Torsional levels of isoxazole-4-carbaldehyde

Let φ be the C(also bonded to H and O)–C–C–O dihedral angle of isoxazole-4-carbaldehyde (SMILES O=Cc1cnoc1). In cm⁻¹, on 2π-periodic functions,

H = −(d/dφ)F(d/dφ) + V, F = 2.07 + 0.08 cos 2φ,
V = 1295 + 51 cos φ − 1211 cos 2φ + 53 cos 3φ + 20 cos 4φ.

V was fitted to MP2/def2-TZVP energies along a relaxed scan (rms error 3 cm⁻¹), and F to the inverse reduced moment of inertia; the rounded numbers define H. Let E₀ < E₁ < … be the levels whose states are even in φ. Bound the ground level E₀ and the spacings above it, and find what they prove about the shape of isoxazole-4-carbaldehyde. All claims are about this model, not about experiment.

Bounds, including derived ones, the tabulated min U and any figure marked "at least", are rounded outwards (lower ones down, upper ones up). Percentages come from the printed numbers.

Between 0° and 180°, V peaks at 91° (2527.1). The well at 0° has V = 208.000 and V″ = 3996.00, so its harmonic quantum is √(2·2.15000·3996.00) = 131.083 and its harmonic ground level 273.542. The well at 180° has V = 0.000 and V″ = 5052.00, so its harmonic quantum is √(2·2.15000·5052.00) = 147.389 and its harmonic ground level 73.695.

For any S(φ), Barta's inequality with exp S gives E₀ ≥ min U, where U = V − (FS′)′ − FS′². A cosine series S makes U a polynomial in cos φ, whose minimum is checked by Sturm's theorem.

S = −33.32 cos φ gives U ≈ 168.12 − 16.64 cos φ − 106.33 cos 2φ + 49.00 cos 3φ + 42.20 cos 4φ, with the minima 72.09 at 38° and 71.64 at 180°.

S = −33.59 cos φ + 0.093 cos 2φ gives a U with the minima 73.025 at 38° and 72.963 at 173°.

S = −34.487679 cos φ + 0.300465 cos 2φ + 0.1888887 cos 3φ gives a U with the minima 76.105039 at 73°, 73.077513 at 168° and 73.077513 at 180°.

cosines in S | best min U found | distance to the upper bound 73.077696, relative to the zero-point energy 73.1 | time
1 | 71.6 | 2.0% | 100 ms
2 | 72.96 | 0.16% | 100 ms
3 | 73.07751 | 0.00025% | 200 ms

Excited levels need another argument. Keep cos mφ for m ≤ M. Within the omitted waves H ≥ 1.99m², and only the first 4 of them couple back, so a finite matrix bounds every level from below. That floor passes E₁ only from m ≈ √(273.1/1.99) = 11.7. The upper ends are Ritz values, and the results after this table use M = 36. Rows that would repeat the one above are left out.

M | E₀ | E₁ | time
6 | [−228, 126] | [−142, 313] | 9 ms
12 | [3, 75] | [90, 275] | 10 ms
18 | [73.049, 73.089] | [273.068, 273.087] | 20 ms
24 | [73.077686, 73.077704] | [273.083957, 273.083960] | 20 ms
30 | [73.077695, 73.077696] | [273.083958, 273.083959] | 30 ms

In this table Barta's bound with 3 cosines is passed at M = 24. The lowest harmonic level, 73.695, is too high by at least 0.61.

With E₁ in [273.083958, 273.083959], the spacing E₁ − E₀ is 200.00 to 200.01. The same truncation works in the other sector, where the bounds are subtracted before rounding. Among sin mφ, the lowest level is 145.21 to 145.22 above E₀. E₀ is about 2454.0 below the lowest peak, at 91°.

Which levels belong to the well at 0°? A Ritz vector's residual, over the certified distance to the neighbouring levels, bounds the error in any probability (Davis–Kahan), here by 5×10⁻⁸. The weights from 0° to 91°, with its symmetric images, are:

level | energy | weight
E₀ | [73.077695, 73.077696] | ≤ 0.001
E₁ | [273.083958, 273.083959] | ≥ 0.999

So E₁ is the first of these levels to lie mostly in that range, and it is below the well's rim, 2527.1. That conformer of isoxazole-4-carbaldehyde is 200.00 to 200.01 cm⁻¹ above the ground level. Against the well at 180°, the minima alone would say 208.00, and the harmonic levels 199.85.

Gaps and ratios use the printed bounds unless stated. Intermediate decimals and uncertified values are each rounded from full precision.